The shared deuteron in BrHBr⁻

In BrHBr⁻, let x be the part of the nuclei's displacement that changes sign when the deuteron moves from one Br to the other, and y the accompanying part that does not, in mass-weighted units of 0.423 and 1.10 √u Å. In cm⁻¹, on the whole plane,

H = −94.2 ∂²/∂x² − 14 ∂²/∂y² + V(x) + 718(y − x²)², V = 321.5x² + 97.3x⁴.

The surface was fitted to CCSD(T)/def2-TZVPPD energies near the valley, for |x| ≤ 1.25 (rms error 9 cm⁻¹); the rounded numbers define H. With other modes frozen and an approximate barrier, its splittings can be far from the molecule's. Bound the lowest levels that are even and odd in x, E₀ and E₁, and δ = E₁ − E₀. All claims are about this model, not about experiment.

Bounds, including intermediate ones and derived ones, are rounded outwards (lower ones down, upper ones up). Percentages and values of δ come from the printed numbers.

The valley y = x² has one minimum, at the centre. At each x, the motion in y is an oscillator with ground energy √(14·718) ≥ 100.259. Replacing it by that number lowers H (Brattsev and Epstein's form of the Born–Oppenheimer bound). The remaining −94.2 d²/dx² + V has certified levels above 191.450 and 602.233, so E₀ and E₁ are at least 291.709 and 702.492.

The same oscillator state, f(x)exp(−a(y − x²)²/2) with a = √(718/14), gives Born and Huang's upper bounds. Its dependence on x adds 2·94.2·ax² ≤ 1349.3x² to V, and the levels are at most 501.003 and 1310.277. Holding the Gaussian at y = 0.17 instead turns V into 20.7502 + 77.38x² + 815.3x⁴, and gives 339.490 and 889.461.

For a convergent lower bound, set aside 0.1 of the spring as a fixed oscillator:

718(y − x²)² = 71.8(y − 0.17)² + 646.2S² − (71.8/0.9)(x² − 0.17)², S = y − 0.17 − (x² − 0.17)/0.9.

V plus the negative term is about −3944.806 + 874.291x² + 17.5222(x² − 15)². So H is two oscillators, with quanta 573.96 and 63.410, plus squares. Bazley and Fox's S² ≥ SPS, with P the projector on products of N states in x, of one parity, and L in y, and the like for the other square, leaves a finite matrix. The upper ends are Ritz values in (N + 1) × (L + 1) states. Past 8 × 6, each row is the tightest on E₀ of three sizes tried.

N × L | E₀ | E₁ | δ | time
3 × 2 | [−64, 354] | [505, 843] | [151, 907] | 20 ms
4 × 3 | [301, 351] | [769, 825] | [418, 524] | 20 ms
6 × 4 | [319, 340] | [793, 822] | [453, 503] | 20 ms
8 × 6 | [329.7, 335.9] | [808.7, 816.4] | [472, 487] | 40 ms
8 × 11 | [333.91, 334.30] | [814.50, 814.71] | [480.20, 480.80] | 60 ms
8 × 19 | [334.1802, 334.1826] | [814.6480, 814.6516] | [480.4654, 480.4714] | 100 ms

This passes the adiabatic lower bound at 4 × 3. Relative to the zero-point energy 334, that bound is off by 13%, Born and Huang's by 50% and the fixed Gaussian's by 1.6%. For this model of BrHBr⁻ with a deuteron, the best bounds above give 480.4654 ≤ δ ≤ 480.4714. Differences of one-sided bounds are not bounds: the valley alone gives δ ≈ 410.783 (too low), Born and Huang's state gives δ ≈ 809.274 (too high) and the fixed Gaussian gives δ ≈ 549.971 (too high).

Gaps and ratios use the printed bounds unless stated. Intermediate decimals and uncertified values are each rounded from full precision.